Is there a gap in a qutrit chain with the moves 01 ↔ 20, 02 ↔ 10 and 11 ↔ 22?

Each site of an infinite chain has the states |0⟩, |1⟩, |2⟩, and H = Σhᵢ, where hᵢ acts on 2 consecutive sites as P₁ + P₂ + 2P₃ + 2P₄, with orthogonal projectors on
P₁: |01⟩ − 2|20⟩
P₂: 3|02⟩ − |10⟩
P₃: |11⟩ − |22⟩
P₄: the span of |12⟩, |21⟩
Bound Δ, the infimum of the positive spectrum over all finite defects and domain walls between zero-energy states.

All bounds are rounded outwards (lower ones down, upper ones up). The percentage width comes from the printed bounds, as does the factor after “at least”, which is rounded down.

The moves conserve the count N(1) + N(2). Up to period 3, the repeating pattern on which no term acts is 0.

Upper bounds. H maps a finite defect in such patterns only to other shapes and positions of it, and any positive level among these is at least Δ (z is the Bloch phase per step, tried at ±1). A search of hundreds of defects for low levels gave this example:
- …000 1 000… and …000 2 000… form a closed class, which travels in steps of 2. On it 10H = [[3,−4−3z⁻¹], [−4−3z,17]]. At z = 1 the lowest level is (10 − 7√2)/10 ≤ 0.0100506.

On 3 sites, h₁+h₂ splits the strings on which it acts into connected classes:
001 020 100: [[2,−4,0], [−4,17,−3], [0,−3,1]]/10, characteristic polynomial x(25x² − 50x + 7), eigenvalues 0, (5 − 3√2)/5, (5 + 3√2)/5
002 010 200: [[9,−3,0], [−3,3,−4], [0,−4,8]]/10, characteristic polynomial x(50x² − 100x + 49), eigenvalues 0, (10 − √2)/10, (10 + √2)/10
011 022 102 110 201 220: [[12,−10,0,0,−4,0], [−10,19,−3,0,0,0], [0,−3,10,−3,0,0], [0,0,−3,11,0,−10], [−4,0,0,0,10,−4], [0,0,0,−10,−4,18]]/10, characteristic polynomial 2500x⁶ − 20000x⁵ + 59375x⁴ − 81250x³ + 52511x² − 14469x + 1225, eigenvalues 0.147, 0.427, 0.880, 1.28, …
012 202 210: [[22,−4,0], [−4,17,−3], [0,−3,21]]/10, characteristic polynomial 25x³ − 150x² + 292x − 183, eigenvalues 1.38, 2.13, 2.49
021 101 120: [[29,−3,0], [−3,3,−4], [0,−4,28]]/10, characteristic polynomial 50x³ − 300x² + 479x − 86, eigenvalues 0.205, 2.84, 2.96
111 122 221 (and 1 more with this spectrum): [[2,−1,−1], [−1,3,0], [−1,0,3]], eigenvalues 1, 3, 4
121 (and 1 more with this spectrum): 4

Lower bounds. Let εₘ be the least nonzero level of m consecutive terms with open ends. Terms more than 1 apart commute, so their products are ≥ 0, and ‖h‖ ≤ 2. Squaring the block and adding its translates, as Knabe did, then gives Δ ≥ (mεₘ − 2)/(m − 1), which no length below makes positive. More flexibly, a semidefinite program makes Σᵢⱼhᵢhⱼ/(m − |i − j|) − γΣhᵢ/m + Y⊗1 − 1⊗Y ≥ 0 on the block, where Y acts on the excited states of m − 1 terms, within each class of strings that they connect. Over all translates Y cancels and only distant products are missing, so H² ≥ γH and Δ ≥ γ.
m | largest matrix | εₘ ≥ | in the class of | unknowns in Y | γ | seconds
2 | 6 | 0.1472 | 011 | 5 | fails (≈ −0.89) | 0.03
3 | 12 | 0.0925 | 0011 | 53 | fails (≈ −0.0038) | 0.04
4 | 30 | 0.0778 | 00001 | 351 | 0.0100504 | 0.2
5 | 90 | 0.0566 | 000011 | – | not run | 0.05
6 | 210 | 0.0486 | 0000001 | – | not run | 0.2

What mattered at m = 4. Each version of that inequality is limited by a worst block state (uncertified), whose products at distance 0, 1, … add up to about the best γ, in units of its energy. With Y = 0 it has 23, 32, 24, 21% of its energy on successive terms, whereas Y forces equal shares.
version | % of its energy in the leading parts of h | products by distance | γ
Y = 0 | P₁: 44, P₂: 30, P₄: 26 | 1.260, −1.543, 0.001, 0.0004 | none
no products beyond distance 1 | P₂: 49, P₁: 34, P₃: 17 | 1.173, −1.441 | none
full | P₁: 50, P₂: 50 | 1.0000, −0.9899, ≈0, ≈0 | 0.0100504

So 0.0100504 ≤ Δ ≤ 0.0100506, a width of 0.0020% of the upper bound. The level ε₆ exceeds Δ by a factor of at least 4.8.